Bounds on the spread of a π₁ hole in NH₂CHCHCHCHNH₂

C₄H₈N₂ is the planar all-trans zigzag NH₂–CH–CH–CH–CH–NH₂, numbered 1 to 6 in that order. Its chain bonds lie in the yz plane at ±30° to +y, with the even atoms towards +z, and all its angles are 120°. Its bonds, and their symmetric copies, are N1–C2 = 1.39, C2–C3 = 1.36, C3–C4 = 1.46, N–H = 1.01 and C–H = 1.09 Å. Ĥ is the Coulomb Hamiltonian of 8 π electrons (38 more are frozen) in 6 orbitals: π₁² π₂² π₃² π₄² of Hartree–Fock (RHF) in cc-pVDZ, and the 2 virtual π combinations closest to the STO-3G space. Its rounded integrals define a finite-basis problem, not the continuum one. Energies are in eV, with totals counted from E(RHF) = −264.989 Eh. The Fock levels are π₁ −13.30 (23% each on N1 and N6), π₂ −12.74 (34% each on N1 and N6), π₃ −9.55 (26% each on C3 and C4), π₄ −5.99, π₅ 7.34 (32% each on C2 and C5) and π₆ 11.29 (30% each on C3 and C4). Percentages are uncertified weights of orbitals on atoms and, below, of vectors in excitations i → a of the RHF determinant (only the largest are listed).

ψ is the lowest of 57 ¹Ag states (in C₂h). An electron is suddenly removed from π₁. Bound the probability F(t) that the ion is left less than t above ψ, from k Lanczos steps on the normalized hole state. Their diagonal and off-diagonal elements a_k and b_k are fixed by its first 2k energy moments (ψ comes from an untimed, verified diagonalization). Bounds are rounded outwards. Widths are taken from the printed bounds; other table entries, intermediate steps and diagnostics use unrounded values.

The π₁ spin orbital has occupation 0.9909, and its hole spreads over 105 ²Au states with mean a₁ = 13.459, against Koopmans' 13.30. The variance, b₁² = 3.040², is 55% π₂ π₄ → π₅, 18% π₃² → π₅ and 17% π₃ π₄ → π₆. By Cantelli, F(9) ≤ 3.040²/(3.040² + 4.459²) ≈ 0.318 and F(21) ≥ 7.541²/(3.040² + 7.541²) ≈ 0.860.

With a₂ = 22.502 and b₂ = 6.262, the orthonormal polynomials at t = 15 are p₁ = 1.541/3.040 = 0.5069 and p₂ = (−7.502×0.5069 − 3.040)/6.262 = −1.0927. So a line at 15 can hold at most 1/(1 + 0.5069² + 1.0927²) ≈ 0.409. It does so when the Lanczos matrix is extended to 3×3 with the diagonal element 15 − 6.262×0.5069/(−1.0927) ≈ 17.9, which gives the rounded weights 0.5598 at 11.5, 0.4080 at 15 and 0.0322 at 27.3. By the Chebyshev–Markov–Stieltjes inequalities, its weight below t, without and with that line, encloses the true one: F(15) is in [0.559, 0.968]. No gap is needed.

The chain goes on with (a, b) = (28.1, 7.0), (30.5, 14.4), …, and 32 steps take 4 ms. The table bounds F(t), and its last row the most that any cell of a fine partition of the energy axis can hold:
t | k = 1 | k = 2 | k = 4 | k = 8 | k = 16 | k = 32
9 | [0, 0.318] | [0, 0.097] | [0, 0.010] | [0, 0.006] | [0, 0.002] | [0, 0.001]
11 | [0, 0.605] | [0, 0.377] | [0, 0.110] | [0, 0.060] | [0.006, 0.008] | [0.006, 0.007]
12 | [0, 0.813] | [0, 0.751] | [0, 0.674] | [0.002, 0.509] | [0.006, 0.033] | [0.008, 0.009]
13 | [0, 0.978] | [0.029, 0.949] | [0.396, 0.877] | [0.629, 0.854] | [0.831, 0.840] | [0.838, 0.839]
14 | [0.030, 1] | [0.320, 0.962] | [0.673, 0.890] | [0.789, 0.859] | [0.836, 0.840] | [0.838, 0.839]
15 | [0.204, 1] | [0.559, 0.968] | [0.751, 0.906] | [0.818, 0.865] | [0.837, 0.841] | [0.838, 0.839]
17 | [0.575, 1] | [0.762, 0.979] | [0.804, 0.953] | [0.834, 0.904] | [0.838, 0.863] | [0.846, 0.847]
21 | [0.860, 1] | [0.877, 0.998] | [0.904, 0.994] | [0.934, 0.989] | [0.944, 0.985] | [0.953, 0.972]
any one line | ≤ 1 | ≤ 0.94 | ≤ 0.86 | ≤ 0.84 | ≤ 0.84 | ≤ 0.84

Diagonalization (uncertified) finds the main lines 0.83 at 12.29 (79% π₁ hole), 0.066 at 17.76 (43% π₂ π₄ → π₅), 0.036 at 18.99 (35% π₂ π₄ → π₅) and 0.016 at 21.47 (16% π₃² → π₅). By k = 32, at least 16% of the π₁ hole is provably outside its strongest line.

For each hole, the same bounds on F at a window's two ends bound the weight in it:
hole | occupation | a₁ | b₁ | k | heaviest Ritz line | window | weight in it
π₁ | 0.991 | 13.46 | 3.04 | 32 | 0.830 at 12.29 | 10 to 14 | [0.832, 0.833]
π₂ | 0.995 | 12.77 | 3.18 | 32 | 0.852 at 11.72 | 10 to 14 | [0.855, 0.856]
π₃ | 0.985 | 9.86 | 3.06 | 32 | 0.922 at 9.11 | 7 to 11 | [0.921, 0.922]
π₄ | 0.963 | 6.69 | 2.71 | 32 | 0.960 at 6.19 | 4 to 8 | [0.960, 0.961]